Quantum Max Cut on a graph with 14 vertices and 18 edges

On 14 qubits, hᵢⱼ = (1 − SWAPᵢⱼ)/2 projects on a singlet. Bound the top eigenvalue λ of Σ hᵢⱼ over the 18 edges 1–2, 1–10, 2–3, 3–4, 3–7, 3–13, 4–5, 5–6, 5–14, 6–7, 7–8, 7–13, 8–9, 9–10, 10–11, 11–12, 12–13, 13–14.

Bounds are rounded outwards (lower ones down, upper ones up). Percentages come from the printed bounds, and the share of λ that the matching achieves is rounded down.

Any state's score bounds λ from below. A maximum cut, {1,3,5,7,9,11,12,14} | {2,4,6,8,10,13}, misses 3–7, 5–14, 11–12, and scores 15/2 as a product state. Singlets on the matching 1–2, 3–4, 5–6, 7–8, 9–10, 11–12, 13–14 leave 1/4 on the other edges, and score 7 + 11/4 = 9.75.

From above, a star of d edges has Σh ≤ (d+1)/2, so the positive parts of 2⟨h⟩ − 1 form a fractional matching. Its dual, yᵢ + yⱼ ≥ 1 with y = 1 on {1,3,5,7,9,11,13} (0 elsewhere), gives λ ≤ (18 + 7)/2 = 12.5.

Squares of Hermitian operators are nonnegative, and expand by h² = h and {hᵢⱼ, hᵢₖ} = (hᵢⱼ + hᵢₖ − hⱼₖ)/2. Images are under the 6 symmetries generated by (6 14)(7 13)(8 12)(9 11) and (1 9)(2 8)(3 7)(4 6).
  (3 − 2(h₁,₂ + h₁,₁₀))² = 9 − 6(h₁,₂ + h₁,₁₀) − 2h₂,₁₀, weight 5, 3 images
  (4 − 2(h₂,₃ + h₃,₄) − (h₃,₇ + h₃,₁₃))² = 16 − 8(h₂,₃ + h₃,₄) − 4.5(h₃,₇ + h₃,₁₃) − 2h₂,₄ − (h₂,₇ + h₂,₁₃ + h₄,₇ + h₄,₁₃) − 0.5h₇,₁₃, weight 2, 3 images
  (5 − 3(h₂,₃ + h₃,₄) − (h₃,₇ + h₃,₁₃))² = 25 − 13.5(h₂,₃ + h₃,₄) − 5.5(h₃,₇ + h₃,₁₃) − 4.5h₂,₄ − 1.5(h₂,₇ + h₂,₁₃ + h₄,₇ + h₄,₁₃) − 0.5h₇,₁₃, weight 1, 3 images
  (2 − (h₄,₅ + h₅,₆ + h₅,₁₄))² = 4 − 2(h₄,₅ + h₅,₆ + h₅,₁₄) − 0.5(h₄,₆ + h₄,₁₄ + h₆,₁₄), weight 15
The weighted sum is ≥ 0, with constant 3×5×9 + 3×2×16 + 3×25 + 15×4 = 366. Dropping non-edges, each coefficient of −h should reach 30:
  1–2, 8–9, 11–12: 5×6 = 30
  1–10, 9–10, 10–11: 5×6 = 30
  2–3, 7–8, 12–13: 2×8 + 13.5 = 29.5, short by 0.5 each
  3–4, 6–7, 13–14: 2×8 + 13.5 = 29.5, short by 0.5 each
  3–7, 3–13, 7–13: 2×2×4.5 + 2×0.5 + 2×5.5 + 0.5 = 30.5
  4–5, 5–6, 5–14: 15×2 = 30
Since h ≤ 1, λ ≤ (366 + 3)/30 = 12.3.

Diagonalization certifies 10.8780 ≤ λ ≤ 10.8781. Measured from the lower end, the stars are 15% off and these squares 13%. At level k of a hierarchy, a semidefinite program finds the best sum of squares of degree-k polynomials in Paulis or swaps:
  Pauli level 1 (25 moments): λ ≤ 15.1144, 39% off
  swap level 1 (587 moments, 0.2 s): λ ≤ 11.3474, 4.3% off
  Pauli level 2 (587 moments, 0.5 s): λ ≤ 11.0284, 1.4% off
  swap level 1 plus products of two edges (1809 moments, 4 s): λ ≤ 10.8937, 0.14% off

Uncertified ⟨h⟩ at swap level 1 (in brackets, the top eigenstate), for one edge of each symmetry class: 0.77 (0.73) on 1–2, 0.63 (0.61) on 1–10, 0.63 (0.67) on 2–3, 0.72 (0.75) on 3–4, 0.41 (0.31) on 3–7, 0.62 (0.56) on 4–5. The relaxation puts 7.521 on the 21 pairs within {1,2,8…12}, where a total spin ≥ 1/2 allows (7 − 1)(7 + 3)/8 = 7.5. That constraint alone gains almost nothing.

Total spin 7 scores 0. For each lower total spin S, the top eigenvalue, and its bound from swap level 1 with ⟨hS²⟩ = S(S+1)⟨h⟩ imposed:
  S = 6, irrep [13,1], dimension 14 − 1 = 13: x/2 ≈ 2.791, where x⁴ − 11x³ + 39x² − 53x + 23 = 0; bound 2.869
  S = 5, irrep [12,2], dimension 91 − 14 = 77: 5.012; bound 5.390
  S = 4, irrep [11,3], dimension 364 − 91 = 273: 7.110; bound 7.647
  S = 3, irrep [10,4], dimension 1001 − 364 = 637: 8.707; bound 9.403
  S = 2, irrep [9,5], dimension 2002 − 1001 = 1001: 10.003; bound 10.580
  S = 1, irrep [8,6], dimension 3003 − 2002 = 1001: 10.542; bound 11.236
  S = 0, irrep [7,7], dimension 3432 − 3003 = 429: 10.878; bound 11.321
Only S = 0 and 1 have bounds reaching λ.

By the printed squares alone, the matching achieves 9.75/12.3 ≥ 79.2% of λ.